Lattice gas on a chain with the infinite-range repulsion 81(2/3)ʳ, altered at short range

Each site of an infinite chain holds at most one classical particle, and every pair at distance r costs V(r) = 81(2/3)ʳ, except that V(1) = 42. Bound the least energy per site, E₀, over all configurations of density θ = 2/5, 3/7, 5/9 or 7/11.

Bounds, including those on the terms of a sum, are rounded outwards (lower ones down, upper ones up) after allowing for numerical error, so even a round value can move by one in the last place. Gaps come from the printed bounds.

Number the particles along the chain. The distance from one to its k-th successor is an integer with mean k/θ. If a potential U is convex, Jensen's inequality says that it costs least when that distance takes only the two nearest integers. Summing over k gives Hubbard's lower bound.

Here V = 42, 36, 24, 16, 32/3, 64/9, … is not convex, as its second difference is −6 at r = 2. The greatest convex U below V differs from it in U(2) = 33.

Another bound treats distances below R exactly, by a linear program over the frequencies of R-site windows. The positive tail can be dropped, or kept as a convex potential by extending it linearly inwards. For R = 2 the extension is 48 at r = 1, which leaves −6 for the windows. Hubbard's bound on the convex part is then added to theirs.

At θ = 2/5, k = 1 to 2 cost at least (U(2) + U(3))/2 = 28.5 and U(5) ≥ 10.666 per particle. Each further 2 in k adds 5 to the distances, and all those terms add at least 6.167. The sum, times θ, gives E₀ ≥ 18.133. The most even pattern, 10100 repeated, has E ≤ 18.734. Repeating 1100100100 does better, with E ≤ 18.560. So Hubbard's bound leaves a gap of 2.3% of that energy. The table gives the lower bounds from windows, with their gaps.

R | tail dropped | tail kept
2 | 0 (100%) | 16.333 (12%)
6 | 14.599 (21%) | 18.333 (1.2%)
8 | 16.799 (9.5%) | 18.525 (0.19%)
10 | 17.655 (4.9%) | 18.541 (0.10%)

So 18.541 ≤ E₀ ≤ 18.560.

At θ = 3/7, k = 1 to 3 cost at least (2U(2) + U(3))/3 = 30, (U(4) + 2U(5))/3 ≥ 12.4444 and U(7) ≥ 4.7407 per particle. Each further 3 in k adds 7 to the distances, and all those terms add at least 3.0576. The sum, times θ, gives E₀ ≥ 21.532. The most even pattern, 1010100 repeated, has E ≤ 22.390. Repeating 1100100 does better, with E ≤ 21.856. So Hubbard's bound leaves a gap of 1.5%.

R | tail dropped | tail kept
2 | 0 (100%) | 19.818 (9.3%)
6 | 17.428 (20%) | 21.760 (0.44%)
8 | 19.936 (8.8%) | 21.786 (0.32%)
10 | 20.927 (4.3%) | 21.836 (0.092%)

So 21.836 ≤ E₀ ≤ 21.856.

At θ = 5/9, k = 1 to 5 cost at least (U(1) + 4U(2))/5 = 34.8, (2U(3) + 3U(4))/5 = 19.2, (3U(5) + 2U(6))/5 ≥ 9.24444, (4U(7) + U(8))/5 ≥ 4.42469 and U(9) ≥ 2.10699 per particle. Each further 5 in k adds 9 to the distances, and all those terms add at least 1.99170. The sum, times θ, gives E₀ ≥ 39.871. The most even pattern, 110101010 repeated, has E ≤ 41.205. Repeating 110110011011001100 does better, with E ≤ 40.564. So Hubbard's bound leaves a gap of 1.7%.

R | tail dropped | tail kept
2 | 4.666 (88%) | 38.537 (5.0%)
6 | 33.506 (17%) | 40.447 (0.29%)
8 | 37.292 (8.1%) | 40.467 (0.24%)
10 | 39.127 (3.5%) | 40.545 (0.047%)

So 40.545 ≤ E₀ ≤ 40.564.

At θ = 7/11, k = 1 to 7 cost at least (3U(1) + 4U(2))/7 ≥ 36.8571, (6U(3) + U(4))/7 ≥ 22.8571, (2U(4) + 5U(5))/7 ≥ 12.1904, (5U(6) + 2U(7))/7 ≥ 6.4338, (U(7) + 6U(8))/7 ≥ 3.3862, (4U(9) + 3U(10))/7 ≥ 1.8059 and U(11) ≥ 0.9364 per particle. Each further 7 in k adds 11 to the distances, and all those terms add at least 1.0681. The sum, times θ, gives E₀ ≥ 54.431. The most even pattern, 11011011010 repeated, has E ≤ 55.523. Domains that repeat 1101101101101100 on 4/11 and 11011011011010 on 7/11 of the chain do better, with E ≤ 55.520. So Hubbard's bound leaves a gap of 2.0%.

R | tail dropped | tail kept
2 | 11.454 (79%) | 53.340 (3.9%)
6 | 46.090 (17%) | 55.340 (0.32%)
8 | 51.373 (7.5%) | 55.475 (0.081%)
10 | 53.824 (3.1%) | 55.483 (0.067%)

So 55.483 ≤ E₀ ≤ 55.520.

The linear programs took 0.8 s.